Entropy of the six-colouring problem on the bilayer Lieb lattice

The infinite bilayer Lieb lattice has sites A to F in each cell (x,y). The bonds are A–B, A–C, A–C(−1,0), A–E, A–E(0,−1), B–D, B–D(−1,0), B–F, B–F(0,−1), C–D, E–F and their translates, where a bare letter means cell 0. Each site has one of the colours a, b, c, d, e, f, and δᵢⱼ is 1 for equal colours and 0 otherwise. The Boltzmann weight has a factor (1 − δᵢⱼ) for each bond. Z sums these weights on a box of N sites with free boundaries. Bound p = lim (ln Z)/N, the entropy per site.

Bounds are rounded outwards (lower ones down, upper ones up). Gaps and percentages come from the printed numbers.

Give the states a, b, c, d, e, f independent probabilities (0, 1/3, 0, 1/3, 0, 1/3) on A, D and F; (1/3, 0, 1/3, 0, 1/3, 0) on B, C and E, which breaks no exclusion. No state has an entropy above p, so p ≥ 1.0986.

Order the sites by y, then x, then letter, and write the weight as a product of one factor W per site, which depends on that site and on a few earlier ones, its shield. Summing over the last site turns its W into a number R(shield), and so on backwards, so each site multiplies Z by between min R and max R. Moving a positive factor from some sites in one W to their translates in another leaves p unchanged, and can make R more even. Each site is numbered 0, and its shield 1, 2, … is the first k of its list, but always includes those before the semicolon, with which it interacts.
A: C(−1,0), E(0,−1); D(−1,0), F(0,−1), E(1,−1), F(1,−1), E(−1,0)
B: A, D(−1,0), F(0,−1); F(1,−1), E(1,−1), F(−1,0), F(2,−1)
C: A; E(1,−1), B, F(1,−1), E(2,−1), F(2,−1), E(3,−1)
D: C, B; F(1,−1), E(1,−1), F(2,−1), E(2,−1), F(3,−1)
E: A; B, E(−1,0), F(−1,0), E(−2,0), C, E(1,−1)
F: E, B; F(−1,0), E(−1,0), F(−2,0), D, F(1,−1)
Shield states are listed up to permuting the colours. States that break an exclusion within the shield cannot occur, and are left out.

With nothing moved, only the sites that interact with site 0 matter.
A: W = (1 − δ₀₁)(1 − δ₀₂), so R(aa) = 5, R(ab) = 4.
B: W = (1 − δ₀₁)(1 − δ₀₂)(1 − δ₀₃), so R(aaa) = 5, R(aab) = R(aba) = R(abb) = 4, R(abc) = 3.
C: W = (1 − δ₀₁), and R = 5 always.
D: W = (1 − δ₀₁)(1 − δ₀₂), so R(aa) = 5, R(ab) = 4.
E: W = (1 − δ₀₁), and R = 5 always.
F: W = (1 − δ₀₁)(1 − δ₀₂), so R(aa) = 5, R(ab) = 4.
Hence 4 × 3 × 5 × 4 × 5 × 4 ≤ e^(6p) ≤ 5 × 5 × 5 × 5 × 5 × 5, and 1.412 ≤ p ≤ 1.610.

At k = 2, move factors from 1,2 of A to 0,2 of C and 1,2 of F to 0,2 of E.
A: W = (1 − δ₀₁)(1 − δ₀₂) · (4/5)^δ₁₂, and R = 5×4/5 = 4 always.
B: W = (1 − δ₀₁)(1 − δ₀₂)(1 − δ₀₃), so R(aaa) = 5, R(aab) = R(aba) = R(abb) = 4, R(abc) = 3.
C: W = (1 − δ₀₁) · (5/4)^δ₀₂, so R(aa) = 5, R(ab) = 5/4 + 4 = 21/4.
D: W = (1 − δ₀₁)(1 − δ₀₂), so R(aa) = 5, R(ab) = 4.
E: With the exclusion already obeyed on 1–2, W = (1 − δ₀₁) · (5/4)^δ₀₂, and R = 5/4 + 4 = 21/4 always.
F: W = (1 − δ₀₁)(1 − δ₀₂) · (4/5)^δ₁₂, and R = 5×4/5 = 4 always.
Hence 4 × 3 × 5 × 4 × 21/4 × 4 ≤ e^(6p) ≤ 4 × 5 × 21/4 × 5 × 21/4 × 4, and 1.420 ≤ p ≤ 1.552.

At k = 3, move factors from 1,2 of A to 0,2 of C; 1,2 of B to 0,3 of A; 1,2 of D to 0,3 of C and 1,2 of F to 0,2 of E.
A: With the exclusion already obeyed on 1–3, W = (1 − δ₀₁)(1 − δ₀₂) · (4/5)^(−δ₀₃ + δ₁₂), so R(aab) = 1 + 4×4/5 = 21/5, R(abb) = 4, R(abc) = 5/4 + 3 = 17/4.
B: W = (1 − δ₀₁)(1 − δ₀₂)(1 − δ₀₃) · (4/5)^δ₁₂, so R(aaa) = R(aba) = R(abb) = 5×4/5 = 4, R(aab) = 4×4/5 = 16/5, R(abc) = 3.
C: With the exclusion already obeyed on 1–3, W = (1 − δ₀₁) · (5/4)^(δ₀₂ + δ₀₃), so R(aab) = 5/4 + 4 = 21/4, R(abb) = 25/16 + 4 = 89/16, R(abc) = 2×5/4 + 3 = 11/2.
D: W = (1 − δ₀₁)(1 − δ₀₂) · (4/5)^δ₁₂, and R = 5×4/5 = 4 always.
E: With the exclusion already obeyed on 1–2, W = (1 − δ₀₁) · (5/4)^δ₀₂, and R = 5/4 + 4 = 21/4 always.
F: W = (1 − δ₀₁)(1 − δ₀₂) · (4/5)^δ₁₂, and R = 5×4/5 = 4 always.
Hence 4 × 3 × 21/4 × 4 × 21/4 × 4 ≤ e^(6p) ≤ 17/4 × 4 × 89/16 × 4 × 21/4 × 4, and 1.428 ≤ p ≤ 1.497.

Next, arbitrary moved factors are optimized for each side separately, the lower one by a local search. The upper bound is then the Markov entropy decomposition, which replaces the entropy per site by that of a site given its shield. Gaps are relative to Δ ≈ 1.46, the midpoint of the best bounds.
k | shield states | p ≥ | p ≤ | gap/Δ | time
1 | 13 | 1.412 | 1.610 | 14% | 0.2 s
2 | 14 | 1.421 | 1.552 | 9.0% | 0.2 s
3 | 24 | 1.429 | 1.496 | 4.6% | 0.2 s
4 | 56 | 1.454 | 1.472 | 1.2% | 0.4 s
5 | 192 | 1.4599 | 1.4669 | 0.48% | 1 s
6 | 640 | 1.4617 | 1.4640 | 0.16% | 34 s
7 | 2,941 | 1.4622 | 1.4638 | 0.11% | 1 s

The Bethe approximation, 1.4575, lies 0.32% of Δ below the best lower bound. At k = 5, the upper bound is 1.610 with nothing moved, no better with one-site factors, 1.4731 with pairs, 1.4675 with triples and 1.4669 with four-site factors, as with all factors.